Quenched free energy of a disordered helix–coil chain

In this Zimm–Bragg model each unit of an infinite polymer is coil or helix. A step adds a unit, with weight u if coil or v if helix, times x unless it is the first unit of a helix. Steps are independently of type A with (u, v) = (5, 1), B with (u, v) = (1, 5) or C with (u, v) = (1, 1), with probabilities 1/2, 1/4 and 1/4, and x = 2 throughout. Bound γ = lim ⟨ln Z⟩/N = −βf per step.

Bounds are rounded outwards (lower ones down, upper ones up), as are the least and greatest ratios below. Gaps come from the printed numbers.

The state is the last unit, coil or helix. From the old state (row) to the new (column), the transfer matrices are A = [10 1; 10 2], B = [2 5; 2 10] and C = [2 1; 2 2].

By Jensen, averaging Z itself bounds γ from above: (1/2)A + (1/4)B + (1/4)C = [6 2; 6 4] has the characteristic polynomial λ² − 10λ + 12 and top eigenvalue 5 + √13 ≈ 8.6056, so γ ≤ 2.1525. Multiplying each type's matrix by some c > 0 only adds ⟨ln c⟩ to γ, but can improve this annealed bound (Morita). Annealing shifts the types' frequencies to 0.623, 0.279 and 0.098, and c = (1, 1, 3) counters that. It gives [14 5; 14 10]/2, with eigenvalue (12 + √74)/2 ≈ 10.3012, and subtracting (1/4) ln 3 leaves γ ≤ 2.0577. Such weights on runs of 2 and 3 steps give 2.055617 and 2.0555972. From below, ln Z is convex in the entries' logarithms, so each entry may be replaced by its geometric mean: [4.47214 1.49535; 4.47214 2.99070] has eigenvalue 6.4214, and γ ≥ 1.8596.

End the product of matrices with the column e = (3, 4), which doesn't change γ. A step M after the k steps W multiplies Z by a weighted mean of the ratios of WMe's components to We's, whatever came earlier. So the mean logarithms of the least and greatest ratio bound γ.
k = 0: Ae = (34, 38): 19/2 to 34/3; Be = (26, 46): 26/3 to 23/2; Ce = (10, 14): 10/3 to 7/2. So (1/2) ln(19/2) + (1/4) ln(26/3) + (1/4) ln(10/3) ≤ γ ≤ (1/2) ln(34/3) + (1/4) ln(23/2) + (1/4) ln(7/2), or 1.966 ≤ γ ≤ 2.138.
k = 1: AAe = (378, 416): 208/19 to 189/17; ABe = (306, 352): 9 to 176/19; ACe = (114, 128): 57/17 to 64/19; BAe = (258, 448): 224/23 to 129/13; BBe = (282, 512): 141/13 to 256/23; BCe = (90, 160): 45/13 to 80/23; CAe = (106, 144): 72/7 to 53/5; CBe = (98, 144): 49/5 to 72/7; CCe = (34, 48): 17/5 to 24/7. So 2.045 ≤ γ ≤ 2.066.
k = 2: AAAe = (4196, 4612): 11.086 to 11.101; AABe = (3412, 3764): 9.026 to 941/104; AACe = (1268, 1396): 634/189 to 349/104; ABAe = (3028, 3476): 79/8 to 9.896; ABBe = (3332, 3844): 98/9 to 961/88; ABCe = (1060, 1220): 530/153 to 305/88; ACAe = (1204, 1348): 337/32 to 602/57; ACBe = (1124, 1268): 562/57 to 317/32; ACCe = (388, 436): 194/57 to 109/32; BAAe = (2836, 4916): 10.973 to 10.993; BABe = (2372, 4132): 9.193 to 9.224; BACe = (868, 1508): 434/129 to 377/112; BBAe = (2756, 4996): 9.757 to 9.774; BBBe = (3124, 5684): 11.078 to 11.102; BBCe = (980, 1780): 490/141 to 445/128; BCAe = (932, 1652): 413/40 to 466/45; BCBe = (916, 1636): 458/45 to 409/40; BCCe = (308, 548): 154/45 to 137/40; CAAe = (1172, 1588): 397/36 to 586/53; CABe = (964, 1316): 482/53 to 329/36; CACe = (356, 484): 178/53 to 121/36; CBAe = (964, 1412): 353/36 to 482/49; CBBe = (1076, 1588): 538/49 to 397/36; CBCe = (340, 500): 170/49 to 125/36; CCAe = (356, 500): 125/12 to 178/17; CCBe = (340, 484): 10 to 121/12; CCCe = (116, 164): 58/17 to 41/12. The unrounded ratios give 2.0544 ≤ γ ≤ 2.0568.

Gaps are relative to the plain annealed bound's excess over the last row's midpoint, 0.0969.
k | sequences | γ ≥ | γ ≤ | gap | time
2 | 27 | 2.0544 | 2.0568 | 2.5% | <0.01 s
3 | 81 | 2.05546 | 2.05573 | 0.28% | <0.01 s
4 | 243 | 2.055582 | 2.055612 | 0.031% | <0.01 s
5 | 729 | 2.0555952 | 2.0555986 | 0.0035% | <0.01 s
6 | 2,187 | 2.05559673 | 2.05559712 | 0.00040% | 0.02 s

The periodic chain ABCA = [3060 448; 3520 516] grows at 2.0455 per step, below γ. Long pure stretches, with eigenvalues 6 + √26, 6 + √26 and 2 + √2, give 2.1121, above γ.